A renormalized lower bound for the transverse-field Ising chain

Each site n ∈ ℤ has a spin ½, with Pauli matrices Xₙ, Yₙ, Zₙ, and

H = Σₙ [−XₙXₙ₊₁ − 0.75 Zₙ].

Bound the ground-state energy per site, e, by consistent marginals that a matrix-product tensor compresses.

Bounds are rounded outwards (lower ones down, upper ones up). Gaps come from the printed numbers.

Take the matrix-product state with A(↑) = [[6, 1], [1, 2]] and A(↓) = [[−4, 1], [1, 2]]. On the entries 11, 12, 22 of a symmetric M, its transfer map M → ΣAMAᵀ is [[52, 4, 2], [2, 6, 4], [2, 8, 8]], with leading eigenvalue 52.30. Contracting with the fixed point [[0.949, 0.045], [0.045, 0.051]] (shown rounded) on both sides gives ⟨XₙXₙ₊₁⟩ = 0.8331 and ⟨Zₙ⟩ = 0.4176, so e ≤ −1.1463. Bond dimension χ = 16 gives e ≤ −1.146479. The best product state found has −1.140625, which puts the correlation energy at about 0.005854. Gaps to −1.146479, in brackets below, are fractions of that.

Minimizing the energy over density matrices of a window whose left and right marginals agree gives e ≥ −1.25001 on 2 sites (18×), −1.185 on 3 (658%), −1.165 on 4 (316%), −1.1557 on 5 (158%), −1.1517 on 6 (89%), −1.1496 on 7 (53%) and −1.1484 on 8 (33%), the last in 14 s.

Beyond six sites, keep only ω = (1⊗W⊗1)ρ(1⊗W⊗1)ᵀ, of side 4χ², where W sends the inner spins to the product of their matrices: ↑↑ → [[37, 8], [8, 5]], ↑↓ → [[−23, 8], [−2, 5]], ↓↑ → [[−23, −2], [8, 5]], ↓↓ → [[17, −2], [−2, 5]], and so on. If R and L multiply in one more spin's matrix on the right and on the left, the next length's ω′ ⪰ 0 has tr_right ω′ = (1⊗R)ω(1⊗R)ᵀ and tr_left ω′ = (L⊗1)ω(L⊗1)ᵀ. The state is also averaged over the rotation by π about z, which the six-site ρ must respect. The true state meets all these conditions whatever the tensor, so each entry below is a lower bound on e. A column ends when it stalls, closes the gap or grows costly.

sites | side of ρ | the tensor above | a χ = 3 tensor with energy −1.146479 | a χ = 4 tensor with energy −1.146479
8 | 256 | −1.1484 (33%), 0.2 s | −1.1484 (33%), 0.3 s | −1.1484 (33%), 3 s
12 | 4096 | −1.14682 (5.8%), 0.3 s | −1.14680 (5.5%), 2 s | −1.14680 (5.5%), 15 s
16 | 65536 | −1.14659 (1.9%), 0.5 s | −1.146544 (1.1%), 3 s | −1.146546 (1.1%), 26 s
24 | 2²⁴ | −1.146543 (1.1%), 0.6 s | −1.146484 (0.085%), 5 s | −1.146490 (0.19%, unconverged), 51 s
32 | 2³² | −1.146543 (1.1%), 1 s | −1.146481 (0.034%), 7 s | not run

Compression leaves a gap of 0.000002 at best in this table, 961 times smaller than the 0.001921 of eight full sites. A random χ = 2 tensor gives −1.14729 (14%) on 12 sites. Altogether −1.146481 ≤ e ≤ −1.146479. The lower bound comes from the table's entry for 32 sites and χ = 3, and the upper from the state with χ = 16, by separate certificates that are not printed.

uncertified mean | optimum on 32 sites, χ = 3 | a trial state of large χ
XₙXₙ₊₁ | 0.8394 | 0.8394
Zₙ | 0.4095 | 0.4095